Stability against breakup of charges (−1, −1, −1, +4, −1) of masses (3, 2, 2, 1.5, 1)

Five point charges move in continuous three-dimensional space, with H = Σ pᵢ²/2mᵢ + Σᵢ<ⱼ qᵢqⱼ/rᵢⱼ and ħ = 1. Particles 1 to 5 have charges −1, −1, −1, +4, −1 and masses 3, 2, 2, 1.5, 1. E is the bottom of the spectrum, at zero total momentum, with identical particles symmetric in space. Labels such as 14 name groups of particles. Is there a bound state, and by how much?

All bounds are rounded outwards (lower ones down, upper ones up). Percentages come from the printed numbers and, except the first trial function's, are rounded down.

By the HVZ theorem the continuum starts at the lowest breakup into two fragments. A trial energy proves binding only against lower bounds on those. A fragment with no attraction counts as 0, and a pair with attraction −g/r and ν = 1/mᵢ + 1/mⱼ has −g²/(2ν). Triples are bounded below by a verified local energy (Barta) or by their pairs, and quadruples by a splitting into triples. Upper bounds come from Gaussians or from their own breakups. Rounded outwards:
14: g = 4, ν = 1, energy −8
24, 34: g = 4, ν = 7/6, energy [−6.8572, −6.8571]
45: g = 4, ν = 5/3, energy −4.8
124, 134: [−13.4888, −13.4656], at least 68% below its pair 14
145: [−11.4966, −11.4741], at least 43% below its pair 14
234: [−12.2965, −12.2756], at least 79% below its pair 24
245, 345: [−10.3334, −10.3137], at least 50% below its pair 24
1234: [−17.3845, −17.0382]
1245, 1345: [−15.6606, −15.4227]
2345: [−14.4769, −14.2685]

The breakups, up to symmetry, are:
fragments | their charges | energy
1234 + 5 | +1, −1 | [−17.3845, −17.0382]
1245 + 3 | +1, −1 | [−15.6606, −15.4227]
2345 + 1 | +1, −1 | [−14.4769, −14.2685]
124 + 35 | +2, −2 | [−13.4888, −13.4656]
234 + 15 | +2, −2 | [−12.2965, −12.2756]
145 + 23 | +2, −2 | [−11.4966, −11.4741]
245 + 13 | +2, −2 | [−10.3334, −10.3137]
235 + 14 | −3, +3 | −8
125 + 34 | −3, +3 | [−6.8572, −6.8571]
123 + 45 | −3, +3 | −4.8
1235 + 4 | −4, +4 | 0
The lowest is 1234 + 5. If the lowest breakup has oppositely charged fragments, their 1/r tail binds them. Here every breakup is of that type. So the system is bound whatever a trial function gives.

A first trial function is exp(−Σ aᵢⱼrᵢⱼ²), with a₁₄ = 3.6, a₂₄ = a₃₄ = 2.0, a₄₅ = 0.17 and the rest zero. Its kinetic energy is (3/2)Σaν ≈ (3/2)(3.6 × 1 + 2 × 2.0 × 7/6 + 0.17 × 5/3) ≈ 12.83. Each ⟨1/r⟩ is √(8/(πΩ)), where Ω is the pair's resistance in a network of conductances aᵢⱼ: Ω₁₂ = Ω₁₃ = 0.7778, Ω₁₄ = 0.2778, Ω₁₅ = 6.160, Ω₂₃ = 1.000, Ω₂₄ = Ω₃₄ = 0.5000, Ω₂₅ = Ω₃₅ = 6.382, Ω₄₅ = 5.882. The potential energy is 2 × 1.809 − 4 × 3.028 + 0.6430 + 1.596 − 8 × 2.257 + 2 × 0.6317 − 4 × 0.6580 ≈ −25.68. The total, about −12.85, is 26% short of −17.3845.

Sums of such Gaussians, symmetrized and with every aᵢⱼ locally optimized as a random search adds terms, under a growing cap on their widths, give in ball arithmetic the upper bounds U. Margins are relative, and rounded down.
Gaussians | U | margin below −17.3845 | below −17.0382 (no proof) | seconds
1 | −15.07 | −13.4% | −11.6% | 0.03
4 | −17.04 | −1.99% | 0.0105% | 0.1
12 | −17.56 | 1.00% | 3.06% | 0.8
35 | −17.7079 | 1.86% | 3.93% | 2.3
100 | −17.7387 | 2.03% | 4.11% | 7.0
300 | −17.7428 | 2.06% | 4.13% | 36

U first passes −17.3845 with 12 Gaussians. The system is bound, by at least 0.358. A separate splitting of H into triples gives E ≥ −18.482, so the binding energy is at most 1.45.

In the last trial state (⟨1/r⟩ is rounded so as to raise the energy, and ⟨r⟩ is uncertified):
pairs | qᵢqⱼ | ⟨1/r⟩ | ⟨r⟩ | ⟨r⟩ of the pair alone
12, 13 | +1 | 2.3071 | 0.585 | –
14 | −4 | 3.8628 | 0.391 | 0.375
15 | +1 | 1.2380 | 1.19 | –
23 | +1 | 2.0044 | 0.672 | –
24, 34 | −4 | 3.0700 | 0.499 | 0.438
25, 35 | +1 | 1.1461 | 1.25 | –
45 | −4 | 1.4056 | 1.15 | 0.625